The saturation field of the Kondo lattice model on the honeycomb lattice with second-neighbour bonds

Spin-½ electrons move on an infinite two-dimensional lattice with sites A and B in each cell. Each site i also has a localized spin ½, labelled i′. Each cell's bonds, with the far end's cell offset in brackets, are of two types:
  α (first neighbours): A–B, B–A(1,0), B–A(0,1), with t = 1
  β (second neighbours): A–A(1,0), B–B(1,0), A–A(0,1), B–B(0,1), A–A(1,−1), B–B(1,−1), with t = −0.3
Each site has nine bonds.

  H = −Σ_bonds t T_ij + Σ_sites J_K S_i·S_i′,

with T_ij = Σ_σ (c†_iσ c_jσ + h.c.), n_i = n_i↑ + n_i↓ and S_i the spin at i. Here J_K = 4. There is n = 1 electron per site. A field adds −ω times the total Sᶻ. What is the least ω = ω_c at which the state with all spins up is a ground state?

Bounds are rounded outwards (lower ones down, upper ones up), and Lanczos's values of Δ up. Percentages come from the printed bounds.

A lower bound on ω_c. The polarized state cannot hop, and is an eigenstate of H with energy 1 per site. If one flipped spin changes H by Δ, a dilute gas of them wins for ω < −Δ. Apply 3 S⁻_A − S⁻_A′ − 3 S⁻_B + S⁻_B′, summed over the cells R with phase exp(ik·R) at k = (0, π). Lanczos's recursion from this state has the diagonal elements −3.2, −3118/3455, ≈−3.0176, ≈−1.0519, ≈−2.8709 and squared couplings 11.056, ≈11.739, ≈10.759, ≈10.019. Numbers marked ≈ are rounded from exact fractions, which the later steps use. Two vectors give Δ ≤ −5.5691, and further ones −6.9055, −7.5425 and −7.8438.
A larger basis has every configuration, up to translation, that H reaches in a few steps from a flip within one site. With 130 of them, the lowest Δ is about −7.749 at k = (0, 0), −8.074 at (0, π/2), −8.119 at (0, 2π/3), −8.037 at (0, π), −8.104 at (π/3, −π/3), −7.592 at (2π/3, −2π/3) and −8.007 at (π, π/2). At k = (0, 2π/3), the best of 144 values scanned, the proved bounds are:
steps | configurations | ω_c is at least
1 | 22 | 6.6766
2 | 64 | 7.7540
3 | 130 | 8.1187
4 | 220 | 8.2777
6 | 472 | 8.4086
8 | 820 | 8.4596
The flip can also fall apart. A hole at k = (0, 0) changes H by at most −5.8000, and a distant down electron at k = (0, 2π/3) by at most −2.7320, so ω_c ≥ 8.532, which is better.

An upper bound. Spread the terms of one cell of H − ωSᶻ − μ Σ n_i over equivalent places in a cluster operator h, or in several (I, II, …). The whole is then a positive sum of symmetric copies of these, so if all spins up is lowest in each, it is an exact ground state. The table has the least ω for which this was proved, with each type of term's total shared equally and with the shares optimized. In equal sharing, each of several clusters counts once for every symmetric copy that it has per cell. All sites are equivalent. Sites are named by position, so B10 is site B of cell (1,0).
row | sites | bonds | equal weights | optimized | excess over 8.532 | seconds
(a) | A00 B00; A00 A01 | 1α; 1β | 20.111 | 11.807 | 38% | 0.2
(b) | A00 B00 A01 | 2α 1β | 9.694 | 9.412 | 10% | <0.1
(c) | A00 B00 A01 A10 | 3α 3β | 9.498 | 8.692 | 1.9% | 0.4

Row (a), with sites numbered from 1 as listed, has bonds α 12 in I and β 12 in II. At ω = 11.81 and μ = 0, take
  h on I = −3 T_12 + 4.22(S_1·S_1′ + S_2·S_2′)/2 − 14.33(Sᶻ_1 + Sᶻ_2)/2 − 12.423(Sᶻ_1′ + Sᶻ_2′)/2.
  h on II = 1.8 T_12 + 3.78(S_1·S_1′ + S_2·S_2′)/2 − 9.29(Sᶻ_1 + Sᶻ_2)/2 − 11.197(Sᶻ_1′ + Sᶻ_2′)/2.
All spins up has −12.3215 and −9.2985. With Sᶻ lower by ½, 1, 3/2, … the lowest levels exceed that by about 0.06, 0.001, 5.06, 5.91, 11.01, 12.45, 19.64, 26.75 on I; 0.05, 0.003, 3.37, 5.03, 9.21, 11.13, 15.89, 20.49 on II. So ω_c ≤ 11.81. The table's 11.807 has a separate certificate, not shown, with less rounded coefficients.

Row (b) has bonds α 12 23, β 13. At ω = 9.42 and μ = 1.104, take
  h = −3(T_12 + T_23)/2 + 1.8 T_13 + 5.642(S_1·S_1′ + S_3·S_3′)/2 + 2.358 S_2·S_2′ − 1.389(n_1 + n_3)/2 − 0.819 n_2 − 13.309(Sᶻ_1 + Sᶻ_3)/2 − 5.531 Sᶻ_2 − 13.267(Sᶻ_1′ + Sᶻ_3′)/2 − 5.573 Sᶻ_2′.
All spins up has −19.048. The levels exceed that by about 0.009, 0.005, 0.01, 3.56, 5.40, 8.86, 11.70, 16.08, 18.81, 24.67, 31.15, 37.68. So ω_c ≤ 9.42. The table's 9.412 has a separate certificate.

Row (c) has bonds α 12 23 24, β 13 14 34. At ω = 8.7 and μ = 1.46, take
  h = −3(T_12 + T_23 + T_24)/3 + 1.8(T_13 + T_14 + T_34)/3 + 4.871(S_1·S_1′ + S_3·S_3′ + S_4·S_4′)/3 + 3.129 S_2·S_2′ − 2.29(n_1 + n_3 + n_4)/3 − 0.63 n_2 − 10.998(Sᶻ_1 + Sᶻ_3 + Sᶻ_4)/3 − 6.402 Sᶻ_2 − 10.618(Sᶻ_1′ + Sᶻ_3′ + Sᶻ_4′)/3 − 6.782 Sᶻ_2′.
All spins up has −18.32. The levels exceed that by about 0.005, 0.004, 0.009, 0.02, 2.05, 3.46, 5.25, 7.02, 9.20, 10.72, 14.22, 16.80, 20.41, 24.03, 29.36, 34.80. So ω_c ≤ 8.7. The table's 8.692 has a separate certificate.

Row (c) is best, and equal weights reach only 9.498. Result: 8.532 ≤ ω_c ≤ 8.692. So no larger complex can lie more than 0.16 per flip below the best of the trial states. The upper bound comes from the separate certificate for row (c).